Boundary terms in a cluster bound for the Hubbard model on the checkerboard lattice at n = 11/8

Spin-½ electrons move on an infinite two-dimensional lattice with sites A and B in each cell. Each cell's bonds, with the far end's cell offset in brackets, are of two types:
  α (sides): A–B, A–B(1,0), B–A(0,1), A–B(1,−1), with t = 1
  β (diagonals): A–A(1,0), B–B(0,1), with t = 0.25
Each site has six bonds.

  H = −Σ_bonds t T_ij + Σ_sites U d_i,

with T_ij = Σ_σ (c†_iσ c_jσ + h.c.), n_i = n_i↑ + n_i↓ and d_i = n_i↑ n_i↓. Here U = 12. There are n = 11/8 electrons per site, or 11/4 per cell, and e is the ground-state energy per site.

Take the cluster A01 B01 B10 A11 B11, with sites numbered 1 to 5 in that order. Sites are named by position, so B10 is site B of cell (1,0). Which equalities between the means of equivalent operators raise its lower bound on e most, starting from equal weights?

Bounds are rounded outwards (lower ones down, upper ones up). Gaps and percentages come from the printed numbers.

Averaging a ground state over the lattice's symmetries keeps its energy and gives equivalent terms equal means. All sites are equivalent. So if a cluster operator h has the same total coefficient, for each type of term, as one cell of H − μ Σ n_i, then 2e − 2.75μ = ⟨h⟩, which is at least the lowest level λ of h over all sectors of particle number and Sᶻ. Each bound has its own best μ, and a cluster's means refer to a mixture of the lowest states of h with the right density. The cluster has the bonds α 12 13 15 34 45, β 14 35. Equal weights give
  h = −0.8(T_12 + T_13 + T_15 + T_34 + T_45) − 0.25(T_14 + T_35) + 4.8(d_1 + d_2 + d_3 + d_4 + d_5) − μ[0.4(n_1 + n_2 + n_3 + n_4 + n_5)],
and e ≥ 3.1590 at μ ≈ 11.18. The largest sector has 100 states. Some of the means that should agree are (uncertified)
  d_1 0.395, d_2 0.317, d_3 0.422, d_4 0.391, d_5 0.422;
  T_12 0.944, T_13 0.732, T_15 0.732, T_34 0.828, T_45 0.828;
  T_14 −0.279, T_35 −0.626;
  n_1 1.363, n_2 1.309, n_3 1.414, n_4 1.375, n_5 1.414.

Upper bounds come from trial states. Uncorrelated sites, filled at random so as to minimize just the on-site terms, have energy 4.5. A Hartree–Fock state (local spins up to 0.31, a net spin of 0.31 per site) gives e ≤ 3.6756. Separate strips holding 7/9 of the bonds, in matrix-product states of bond dimension 120, give e ≤ 3.6358. A gap is the distance from a lower bound to 3.6358, relative to the energy 4.5 − 3.6358 = 0.8642 gained over the uncorrelated sites.

If operators F and G are equivalent in the lattice, a multiple of F − G may be added to h, and the best one forces ⟨F⟩ = ⟨G⟩. We write S_i for the spin at i, X_ij = Σ_σ (c†_iσ c_jσ + h.c.) n_i,−σ, Y_ij = Σ_σ (c†_iσ c_jσ + h.c.)(n_i,−σ − n_j,−σ)² and S_ij = ½ c†_i σ c_j + h.c. (σ being the Pauli matrices). For the five types of operator whose means disagree most, among simple ones on up to three orbitals, imposing just the most violated relation gives
  n_3 T_14 − n_1 T_35, with mean 0.418: e ≥ 3.1728;
  n_5 T_12 − n_2 T_15, with mean 0.391: e ≥ 3.1716;
  n_3 T_12 − n_2 T_13, with mean 0.391: e ≥ 3.1716;
  T_14 − T_35, with mean 0.347: e ≥ 3.1802;
  X_41 − X_53, with mean 0.332: e ≥ 3.1813.
Each step below makes such trials and keeps the best, reoptimizing all coefficients. An arrow is a translation, and ~ another symmetry.
step | F | G | their sites | ⟨F⟩, ⟨G⟩ before | both after | lower bound | its rise as a share of the starting gap
1 | X_41 | X_53 | A11 A01 ~ B11 B10 | −0.181, −0.513 | −0.367 | 3.1813 | 4.7%
2 | n_3 d_4 | n_1 d_2 | B10 A11 ~ A01 B01 | 0.534, 0.271 | 0.406 | 3.1922 | 2.3%
3 | X_21 | X_13 | B01 A01 ~ A01 B10 | 0.827, 0.454 | 0.741 | 3.2032 | 2.3%
4 | X_31 | X_15 | B10 A01 ~ A01 B11 | 0.773, 0.497 | 0.644 | 3.2151 | 2.5%
5 | n_5 d_1 | n_3 d_4 | B11 A01 ~ B10 A11 | 0.513, 0.401 | 0.443 | 3.2197 | 1.0%
6 | X_43 | X_12 | A11 B10 ~ A01 B01 | 0.689, 0.605 | 0.629 | 3.2219 | 0.5%
7 | T_45 | T_34 | A11 B11 ~ B10 A11 | 0.839, 0.735 | 0.769 | 3.2245 | 0.5%
8 | d_5 T_12 | d_2 T_15 | B11 A01 B01 ~ B01 A01 B11 | 0.317, 0.283 | 0.301 | 3.2251 | 0.1%
9 | S_3·S_45 | S_3·S_15 | B10 A11 B11 ~ B10 A01 B11 | 0.178, 0.144 | 0.159 | 3.2257 | 0.1%
10 | n_4 T_13 | n_5 T_34 | A11 A01 B10 ~ B11 B10 A11 | 1.121, 1.063 | 1.095 | 3.2268 | 0.2%
11 | d_3 T_12 | d_2 T_13 | B10 A01 B01 ~ B01 A01 B10 | 0.321, 0.288 | 0.295 | 3.2273 | 0.1%
12 | n_2 T_13 | n_3 T_12 | B01 A01 B10 ~ B10 A01 B01 | 1.075, 1.043 | 1.060 | 3.2277 | 0.1%
13 | n_1 d_4 | n_3 d_5 | A01 A11 ~ B10 B11 | 0.543, 0.497 | 0.525 | 3.2287 | 0.2%
14 | Y_12 | Y_45 | A01 B01 → A11 B11 | 0.247, 0.205 | 0.234 | 3.2297 | 0.2%
15 | X_34 | X_15 | B10 A11 ~ A01 B11 | 0.670, 0.637 | 0.648 | 3.2309 | 0.3%

At step 3 the largest mismatch, 0.581 between n_3 T_12 and n_2 T_13, would have gained 0.0020, against 0.0110 for the one kept. Steps 1, 2, 3, 4, 5, 6, 8, 9, 10, 11, 12, 13, 14 and 15 bring in operators that h did not contain. Rounded to three decimals, the final certificate, at μ = 11.645, adds to h
  0.125(X_41 − X_53) + 0.016(n_3 d_4 − n_1 d_2) + 0.565(X_21 − X_13) − 0.037(X_31 − X_15) + 0.143(n_5 d_1 − n_3 d_4) + 0.186(X_43 − X_12) + 0.127(T_45 − T_34) + 0.167(d_5 T_12 − d_2 T_15) + 0.157(S_3·S_45 − S_3·S_15) + 0.064(n_4 T_13 − n_5 T_34) + 0.554(d_3 T_12 − d_2 T_13) + 0.346(n_2 T_13 − n_3 T_12) + 0.078(n_1 d_4 − n_3 d_5) + 0.087(Y_12 − Y_45) + 0.141(X_34 − X_15).
With 0, 1, 2, … electrons the lowest levels are about 0.00, −6.60, −12.78, −17.47, −21.45, −25.00, −25.562, −25.562, −25.562, −24.47, −22.58. The proved minimum gives e ≥ [−25.5620 + 11.645 × 2.75]/2 ≥ 3.2308. Keeping more decimals of the minimum gives 3.2309.

Optimizing the weights of H's terms imposes 13 relations and gives 3.2333. Whole families, with P_ij = c†_i↑ c†_i↓ c_j↓ c_j↑ + h.c. and R_kij = c†_k↑ c†_k↓ (c_i↓ c_j↑ + c_j↓ c_i↑) + h.c., add to that:
family | more relations | lower bound | share of that gap closed
+ X_ij | 14 | 3.2372 | 1.0%
+ R_kij | 12 | 3.2372 | 1.0%
+ n_k S_i·S_j | 12 | 3.2362 | 0.7%
+ d_k T_ij | 12 | 3.2361 | 0.7%
+ d_k S_i·S_j | 12 | 3.2360 | 0.7%
+ n_i d_j | 14 | 3.2359 | 0.6%
+ n_k T_ij | 12 | 3.2357 | 0.6%
+ S_k·S_ij | 12 | 3.2349 | 0.4%
+ P_ij | 5 | 3.2349 | 0.4%
+ n_k n_i n_j | 3 | 3.2344 | 0.3%
+ d_i d_j | 5 | 3.2343 | 0.2%
+ n_i n_j | 5 | 3.2343 | 0.2%
+ S_i·S_j | 5 | 3.2339 | 0.1%
+ Y_ij | 5 | 3.2335 | 0.05%
+ the families on up to two orbitals together | 53 | 3.2454 | 3.0%
+ the families on up to three orbitals together | 128 | 3.2567 | 5.8%
The first eight families' largest mismatches at the optimized weights are X_23 −0.164 against X_32 −0.188; R_312 −0.047 against R_213 −0.068; n_3 S_1·S_2 −0.132 against n_2 S_1·S_3 −0.161; d_3 T_12 0.304 against d_2 T_13 0.282; d_1 S_3·S_5 −0.088 against d_4 S_3·S_5 −0.104; n_1 d_3 0.461 against n_4 d_3 0.452; n_3 T_12 1.066 against n_2 T_13 1.046; S_3·S_45 0.181 against S_3·S_15 0.161.
The last row took 6 s from a warm start, and the 15 chosen relations reach 74% of its gain over their starting point.

The gap 0.3791 of the best bound splits among the terms of H by the difference of their uncertified means:
term | coefficient per site | mean in the bound | in the best trial state | part of the gap
d_i | 12 | 0.38890 | 0.38365 | −0.063
T_ij on α bonds | −2 | 0.75846 | 0.49039 | 0.536
T_ij on β bonds | −0.25 | −0.42743 | −0.05063 | −0.094

Result: 3.2567 ≤ e ≤ 3.6358, a gap of 44%. The lower bound comes from adding the families on up to three orbitals together, by a separate certificate that is not shown. The best mean-field energy found, 3.6756, is too high by 0.0398 to 0.4189.